Density-matrix bounds for SiS⁻ as its bond stretches, (9e, 7o)

The bond length is set to r = 1.7, 2.04, 2.4, 3, 3.5 and 4.1 Å. At each point H is the Coulomb Hamiltonian of 9 electrons in the 7 natural orbitals of a ²B₂ CASSCF/cc-pVDZ solution, with 11 inner orbitals (7 a₁, 2 b₁, 2 b₂) kept full. This finite model is defined by its integrals in double precision, and its lower bounds say nothing about the continuum.

Orbitals at 2.04 Å (C2v labels; main atomic weights):
1 (a₁): σ on Si; Si 3s 82%, S 3p 9%
2 (b₂): π; S 3p 83%, Si 3p 16%
3 (a₁): σ; S 3p 62%, Si 3p 36%
4 (b₁): π; S 3p 76%, Si 3p 23%
5 (b₂): π*; Si 3p 81%, S 3p 16%
6 (b₁): π*; Si 3p 73%, S 3p 24%
7 (a₁): σ*; Si 3p 50%, S 3p 26%

E(r) is H's lowest doublet eigenvalue, in millihartree (mEh) from −686.468 hartree. The correlation energy will mean its depth below Φ, the high-spin determinant of these orbitals with most weight in that state. How do the lower bounds hold up along this path, and what do they prove about its shape?

Energy bounds are rounded outwards (lower ones down, upper ones up). The gaps and percentages that follow come from the printed numbers.

⟨H⟩ is linear in the one- and two-electron density matrices (the moments), so its minimum under conditions that every state obeys is a lower bound, here certified in interval arithmetic. The minimizing moments are called the optimum. With annihilators a, occupations n = a†a and their total N, ⟨B†B⟩ ≥ 0 for any linear combination B of monomials aa (D), a†a† (Q) or a†a (G). For aaa (T1) or a†aa (T2), the three-electron terms cancel in ⟨B†B + BB†⟩ ≥ 0. With S_z = S = 1/2, the sum rules are ⟨X(N↑ − 5)⟩ = ⟨X(N↓ − 4)⟩ = ⟨XS₊⟩ = 0 for X = 1 or a†a.

Full CI gives the trial state Ψ (²B₂), which is numerically exact, so the gaps below are the lower bounds' own slack.
r | natural occupations | weight of Φ | correlation energy | E ≤
1.7 Å | 1.99 1.99 1.98 1.97 1.01 0.04 0.02 | 0.97 | 32.3 | 51.901
2.04 Å | 1.99 1.99 1.97 1.95 1.01 0.06 0.03 | 0.95 | 45.2 | −45.336
2.4 Å | 1.98 1.98 1.95 1.89 1.02 0.12 0.06 | 0.90 | 63.3 | −26.752
3 Å | 1.98 1.98 1.89 1.61 1.01 0.40 0.12 | 0.70 | 106 | 32.80
3.5 Å | 2.00 1.99 1.89 1.27 1.00 0.74 0.12 | 0.48 | 142 | 62.42
4.1 Å | 2.00 1.99 1.88 1.11 1.00 0.90 0.13 | 0.39 | 166 | 83.97
At 3.5 Å and 4.1 Å, Φ is a poor reference. It may lie well above the Hartree–Fock determinant, which would make the relative gaps there look smaller.

Lower bounds, with each gap as a share of the correlation energy:
r | DQ | DQG | DQG+T1 | DQG+T1+T2
1.7 Å | −32.1 (260%) | 48.66 (10%) | 50.489 (4.4%) | 51.845 (0.17%)
2.04 Å | −199.8 (342%) | −49.20 (8.5%) | −47.60 (5.0%) | −45.501 (0.37%)
2.4 Å | −270 (384%) | −32.96 (9.8%) | −30.89 (6.5%) | −27.304 (0.87%)
3 Å | −359 (370%) | 20.39 (12%) | 22.29 (9.9%) | 30.51 (2.2%)
3.5 Å | −426 (344%) | 47.55 (10%) | 49.76 (8.9%) | 58.93 (2.5%)
4.1 Å | −478 (339%) | 65.93 (11%) | 68.39 (9.4%) | 76.14 (4.7%)
mean seconds | 0.2 | 0.3 | 0.6 | 3.5

Next is the DQG optimum, uncertified. An eigenvalue is the least value of a condition's mean square over B with coefficients of norm 1 (– if above −10⁻⁵). At 3 Å, 3.5 Å and 4.1 Å another doublet is so close that the optimum may resemble a mixture of states.
r | DQG gap | largest difference from Ψ's occupations | T1 eigenvalue | T2 eigenvalue | gap closed by T1
1.7 Å | 3.241 | 0.0068 | −0.0055 | −0.0083 | 56%
2.04 Å | 3.864 | 0.012 | −0.0053 | −0.0095 | 41%
2.4 Å | 6.208 | 0.030 | −0.010 | −0.015 | 33%
3 Å | 12.41 | 0.11 | −0.013 | −0.025 | 15%
3.5 Å | 14.87 | 0.18 | −0.018 | −0.039 | 15%
4.1 Å | 18.04 | 0.20 | −0.028 | −0.055 | 14%

At 2.04 Å, Ψ has the leading weights |2222100⟩ 0.947, |2220120⟩ 0.014, |2211111⟩ 0.011 (digits are occupations of that point's natural orbitals, in order). The DQG optimum violates T1, for example on orbitals 1 [σ on Si], 4 [π] and 6 [π*]. Take B₁ = a₄↓a₁↓a₁↑ and B₂ = a₆↓a₆↑a₄↓ (braces are anticommutators).
rounded mean of | Ψ | DQG
{B₁†, B₁} = n₁↑n₁↓n₄↓ + (1−n₁↑)(1−n₁↓)(1−n₄↓) = 1 − n₁↑ − n₁↓ − n₄↓ + n₁↑n₁↓ + n₁↑n₄↓ + n₁↓n₄↓ | 0.9672 | 0.9694
{B₂†, B₂} = n₄↓n₆↑n₆↓ + (1−n₄↓)(1−n₆↑)(1−n₆↓) | 0.0051 | 0.0023
{B₁†, B₂} = [n₄↓ + (1−n₄↓)]a†₁↑a†₁↓a₆↓a₆↑ = a†₁↑a†₁↓a₆↓a₆↑ | −0.0645 | −0.0747
In the last column the cross term's size exceeds the Cauchy–Schwarz limit √(0.9694×0.0023) = 0.0472. For B = B₁ + 9B₂, ⟨B†B + BB†⟩ = 0.9694 + 81×0.0023 − 18×0.0747 = −0.1889, against 0.2193 in Ψ. Alone, this 2×2 block gives E ≥ −49.12, closing 2.1% of the gap.

That optimum also violates T2, for example on orbitals 1 [σ on Si], 2, 4 [π] and 5, 6 [π*]. Take B₁ = a†₁↑a₆↓a₅↓, B₂ = a†₄↑a₂↓a₁↓ and B₃ = a†₆↑a₅↓a₁↓, with {B₁†, B₂} = 0.
rounded mean of | Ψ | DQG
{B₁†, B₁} = (1−n₁↑)n₅↓n₆↓ + n₁↑(1−n₅↓)(1−n₆↓) = n₁↑ − n₁↑n₅↓ − n₁↑n₆↓ + n₅↓n₆↓ | 0.9581 | 0.9615
{B₂†, B₂} = n₁↓n₂↓(1−n₄↑) + (1−n₁↓)(1−n₂↓)n₄↑ | 0.0215 | 0.0260
{B₃†, B₃} = n₁↓n₅↓(1−n₆↑) + (1−n₁↓)(1−n₅↓)n₆↑ | 0.0116 | 0.0073
{B₁†, B₃} = [n₅↓ + (1−n₅↓)]a†₆↑a†₆↓a₁↓a₁↑ = a†₆↑a†₆↓a₁↓a₁↑ | −0.0645 | −0.0747
{B₂†, B₃} = [n₁↓ + (1−n₁↓)]a†₂↓a†₆↑a₅↓a₄↑ = a†₂↓a†₆↑a₅↓a₄↑ | −0.0113 | −0.0114
For B = B₁ + 4B₂ + 9B₃, the last column gives ⟨B†B + BB†⟩ = 0.9615 + 16×0.0260 + 81×0.0073 − 18×0.0747 − 72×0.0114 = −0.1966, against 0.2671 in Ψ. Alone, this 3×3 block gives E ≥ −49.15, closing 1.3% of the gap.

At 4.1 Å, where the DQG gap is largest in mEh, Ψ has the leading weights |2222100⟩ 0.392, |2220120⟩ 0.295, |2221110⟩ 0.221. The DQG optimum violates T2, for example on orbitals 3 [σ], 5 [Si 3pπ] and 7 [σ*]. Take B₁ = a†₅↑a₃↓a₃↑ and B₂ = a†₅↓a₇↓a₃↓.
rounded mean of | Ψ | DQG
{B₁†, B₁} = n₃↑n₃↓(1−n₅↑) + (1−n₃↑)(1−n₃↓)n₅↑ = n₅↑ + n₃↑n₃↓ − n₃↑n₅↑ − n₃↓n₅↑ | 0.173 | 0.173
{B₂†, B₂} = n₃↓(1−n₅↓)n₇↓ + (1−n₃↓)n₅↓(1−n₇↓) | 0.032 | 0.006
{B₁†, B₂} = −[n₃↓ + (1−n₃↓)]a†₃↑a†₅↓a₇↓a₅↑ = −a†₃↑a†₅↓a₇↓a₅↑ | 0.062 | 0.073
In the last column the cross term's size exceeds the Cauchy–Schwarz limit √(0.173×0.006) = 0.032. For B = B₁ − 2B₂, ⟨B†B + BB†⟩ = 0.173 + 4×0.006 − 4×0.073 = −0.095, against 0.053 in Ψ. Alone, this 2×2 block gives E ≥ 66.05, closing 0.7% of the gap.

That optimum also violates T1, for example on orbitals 4 [π] and 6 [π*]. Take B₁ = a₆↑a₄↓a₄↑ and B₂ = a₆↓a₆↑a₄↑.
rounded mean of | Ψ | DQG
{B₁†, B₁} = n₄↑n₄↓n₆↑ + (1−n₄↑)(1−n₄↓)(1−n₆↑) = 1 − n₄↑ − n₄↓ − n₆↑ + n₄↑n₄↓ + n₄↑n₆↑ + n₄↓n₆↑ | 0.000 | 0.046
{B₂†, B₂} = n₄↑n₆↑n₆↓ + (1−n₄↑)(1−n₆↑)(1−n₆↓) | 0.000 | 0.030
{B₁†, B₂} = −[n₄↑n₆↑ − (1−n₄↑)(1−n₆↑)]a†₄↓a₆↓ = (1 − n₄↑ − n₆↑)a†₄↓a₆↓ | 0.000 | 0.050
In the last column the cross term's size exceeds the Cauchy–Schwarz limit √(0.046×0.030) = 0.037. For B = B₁ − B₂, ⟨B†B + BB†⟩ = 0.046 + 0.030 − 2×0.050 = −0.024, against 0.000 in Ψ. Alone, this 2×2 block gives E ≥ 66.03, closing 0.6% of the gap.

One point's lower bound and another's upper bound enclose E(4.1 Å) − E(2.04 Å), which the trial energies put at 129.306.
conditions | at least | at most | width over that
DQG | 65.93 − (−45.336) = 111.266 | 83.97 − (−49.20) = 133.17 | 17%
DQG+T1 | 68.39 − (−45.336) = 113.726 | 83.97 − (−47.60) = 131.57 | 14%
DQG+T1+T2 | 76.14 − (−45.336) = 121.476 | 83.97 − (−45.501) = 129.471 | 6.2%
DQG proves that 2.04 Å is the lowest of these points in this orbital space, whereas DQ cannot rule out 2.4 Å, 3 Å, 3.5 Å or 4.1 Å.